One electron on the bare nuclei of C₃H₇NO (SMILES CO/C=C/N)

The 12 nuclei of C₃H₇NO are fixed by this idealized Z-matrix, in bohr and degrees:
C1
O2 C1 2.7
C3 O2 2.6 C1 117
C4 C3 2.55 O2 129 C1 0
N5 C4 2.6 C3 126 O2 180
H6 C1 2.05 O2 108 C3 180
H7 C1 2.05 O2 111 C3 −60
H8 C1 2.05 O2 111 C3 60
H9 C3 2.05 O2 109 C1 180
H10 C4 2.05 C3 122 O2 0
H11 N5 1.9 C4 114 C3 15
H12 N5 1.9 C4 114 C3 150
One nonrelativistic electron in ℝ³ has H = −½Δ − Σ Zᵢ/rᵢ in atomic units. We enclose the deepest levels of this ion, C₃H₇NO³⁹⁺.

Bounds are rounded outwards (lower ones down, upper ones up). Percentages come from the printed numbers.

Near a nucleus Z, the other 11 attract by Φ + U₁ + U₂ + …, where the multipole Uₗ has the angular mean square (Mₗrˡ)²/(2l+1), so M₁ is the field. Its 1s level should be near e = −Z²/2 − Φ. Distances are shown rounded, but all sums use them unrounded.
C1: Φ = 8/2.7 + 6/4.52 + 6/5.45 + 7/8.05 + 3×1/2.05 + 1/6.25 + 1/4.998 + 1/9.01 + 1/8.97 ≈ 8.308, so e ≈ −26.308. The fields, 1.1 from O2, 0.29 from C3, 0.24 from H6, 0.24 from H7 and 7 more, combine to M₁ = 1.40; M₂ = 0.344 and M₃ = 0.246.
O2: Φ = 6/2.7 + 6/2.6 + 6/4.65 + 7/7.05 + 1/3.86 + 2×1/3.93 + 1/3.80 + 1/5.28 + 1/7.50 + 1/8.38 ≈ 8.287, so e ≈ −40.287. The fields, 0.89 from C3, 0.82 from C1, 0.28 from C4, 0.14 from N5 and 7 more, combine to M₁ = 1.40; M₂ = 0.476 and M₃ = 0.218.
C3: Φ = 6/4.52 + 8/2.6 + 6/2.55 + 7/4.59 + 1/6.21 + 2×1/5.09 + 1/2.05 + 1/4.03 + 1/4.91 + 1/6.10 ≈ 9.941, so e ≈ −27.941. The fields, 1.2 from O2, 0.92 from C4, 0.33 from N5, 0.29 from C1 and 7 more, combine to M₁ = 1.03; M₂ = 0.682 and M₃ = 0.294.
C4: Φ = 6/5.45 + 8/4.65 + 6/2.55 + 7/2.6 + 1/7.46 + 2×1/5.40 + 1/4.03 + 1/2.05 + 2×1/3.79 ≈ 9.635, so e ≈ −27.635. The fields, 1.0 from N5, 0.92 from C3, 0.37 from O2, 0.24 from H10 and 7 more, combine to M₁ = 0.751; M₂ = 0.653 and M₃ = 0.276.
N5: Φ = 6/8.05 + 8/7.05 + 6/4.59 + 6/2.6 + 1/10.1 + 2×1/7.86 + 1/5.18 + 1/3.87 + 2×1/1.9 ≈ 7.354, so e ≈ −31.854. The fields, 0.89 from C4, 0.28 from C3, 0.28 from H11, 0.28 from H12 and 7 more, combine to M₁ = 1.31; M₂ = 0.404 and M₃ = 0.236.

Cutting space into disjoint balls and their exterior, with Neumann conditions, lowers every level. For a nucleus alone in a ball of radius d, the slopes of hydrogen's regular s and p solutions at Zd give floors, in units of Z²: O (d = 0.7) has its first two levels above −0.503×64 and −0.181×64; N (d = 0.8) has its first two levels above −0.503×49 and −0.181×49; C (d = 0.9) has its first two levels above −0.504×36 and −0.183×36; H (d = 0.6) has no level under −2.557. In O2's ball the others attract by at most Σ Z/(distance − 0.7) ≈ 6/2 + 6/1.9 + 6/3.95 + 7/6.35 + 1/3.16 + 2×1/3.23 + 1/3.10 + 1/4.58 + 1/6.80 + 1/7.68, which rounds up to 10.6. The exterior's potential is harmonic, so it is lowest on some ball's surface. For each ball, here are that attraction, the floors under its first two levels, and the floor under the potential on its surface.
ball | others | first | second | surface
C1 | 11.7 | −29.9 | −18.3 | −18.4
O2 | 10.6 | −42.8 | −22.2 | −22.1
C3 | 14.2 | −32.4 | −20.8 | −20.9
C4 | 13.7 | −31.9 | −20.3 | −20.4
N5 | 9.8 | −34.5 | −18.7 | −18.6
H10 (the worst H) | 12.5 | −15.1 | – | −14.2
So at most 5 levels lie under ρ = −22.2, set by O2's second level, and the ground energy is at least −42.8, against −800 for the united atom.

With that count, Temple's lower bound lies about σ²/(−22.2 − e) under the energy of a trial function with variance σ². A plain 1s has σ² ≈ M₁²/Z² + 9M₂²/2Z⁴ + 45M₃²/Z⁶. The factor 1 + Σ Uₗ(1/(lZ²) + r/((l+1)Z)), over l ≤ L, cancels those multipoles and gains about 9M₁²/4Z⁴ + 15M₂²/2Z⁶ + 525M₃²/8Z⁸.
C1: σ² ≈ 1.40²/36 + 0.344²/288 + 0.246²/1037 ≈ 0.055, and with every remainder bounded it is at most 0.056, costing 0.056/4.11 = 0.014. Polarizing gains 0.0034 + 1.9×10⁻⁵ + 2.4×10⁻⁶, and leaves σ² ≤ 0.00089, 0.00021, 0.00013 for L = 1, 2, 3.
O2: σ² ≈ 1.40²/64 + 0.476²/910 + 0.218²/5825 ≈ 0.031, and with every remainder bounded it is at most 0.031, costing 0.031/18.1 = 0.0017. Polarizing gains 0.0011 + 6.5×10⁻⁶ + 1.9×10⁻⁷, and leaves σ² ≤ 0.00028, 1.9×10⁻⁵, 9.0×10⁻⁶ for L = 1, 2, 3.
C3: σ² ≈ 1.03²/36 + 0.682²/288 + 0.294²/1037 ≈ 0.031, and with every remainder bounded it is at most 0.032, costing 0.032/5.74 = 0.0056. Polarizing gains 0.0018 + 7.5×10⁻⁵ + 3.4×10⁻⁶, and leaves σ² ≤ 0.0019, 0.00017, 4.8×10⁻⁵ for L = 1, 2, 3.
C4: σ² ≈ 0.751²/36 + 0.653²/288 + 0.276²/1037 ≈ 0.017, and with every remainder bounded it is at most 0.018, costing 0.018/5.44 = 0.0033. Polarizing gains 0.00098 + 6.9×10⁻⁵ + 3.0×10⁻⁶, and leaves σ² ≤ 0.0017, 0.00013, 2.4×10⁻⁵ for L = 1, 2, 3.
N5: σ² ≈ 1.31²/49 + 0.404²/534 + 0.236²/2614 ≈ 0.035, and with every remainder bounded it is at most 0.036, costing 0.036/9.65 = 0.0037. Polarizing gains 0.0016 + 1.0×10⁻⁵ + 6.3×10⁻⁷, and leaves σ² ≤ 0.00046, 5.5×10⁻⁵, 2.7×10⁻⁵ for L = 1, 2, 3.

Lehmann's method treats the 5 functions together: if (H−λ)(H−ρ) is negative on the span of m of them, m levels lie between λ and ρ. Terms between sites are bounded by Cauchy–Schwarz. This and Ritz's upper bounds take 0.7 s of interval arithmetic. The table has each level's enclosure without polarization, its widths before rounding as L grows, and the best enclosure.
level | near | L=0 | widths at L=1, 2, 3 | best | width/Φ
1 | O2 | [−40.2886, −40.2868] | 1×10⁻⁵, 1×10⁻⁶, 4×10⁻⁷ | [−40.2879595, −40.2879589] | 7×10⁻⁶%
2 | N5 | [−31.8580, −31.8542] | 5×10⁻⁵, 5×10⁻⁶, 3×10⁻⁶ | [−31.855904, −31.855900] | 5×10⁻⁵%
3 | C3 | [−27.9462, −27.9406] | 0.0003, 3×10⁻⁵, 1×10⁻⁵ | [−27.94258, −27.94256] | 0.0002%
4 | C4 | [−27.6387, −27.6354] | 0.0003, 3×10⁻⁵, 8×10⁻⁶ | [−27.636517, −27.636507] | 0.0001%
5 | C1 | [−26.322, −26.308] | 0.0002, 5×10⁻⁵, 3×10⁻⁵ | [−26.31149, −26.31145] | 0.0005%

The C levels spread over at least 1.63, from C3 up to C1. To more digits C1's e is in [−26.3080359, −26.3080358], so level 5 lies between 0.00341 and 0.00346 below it. The balls' −42.8 was 6.2% too low.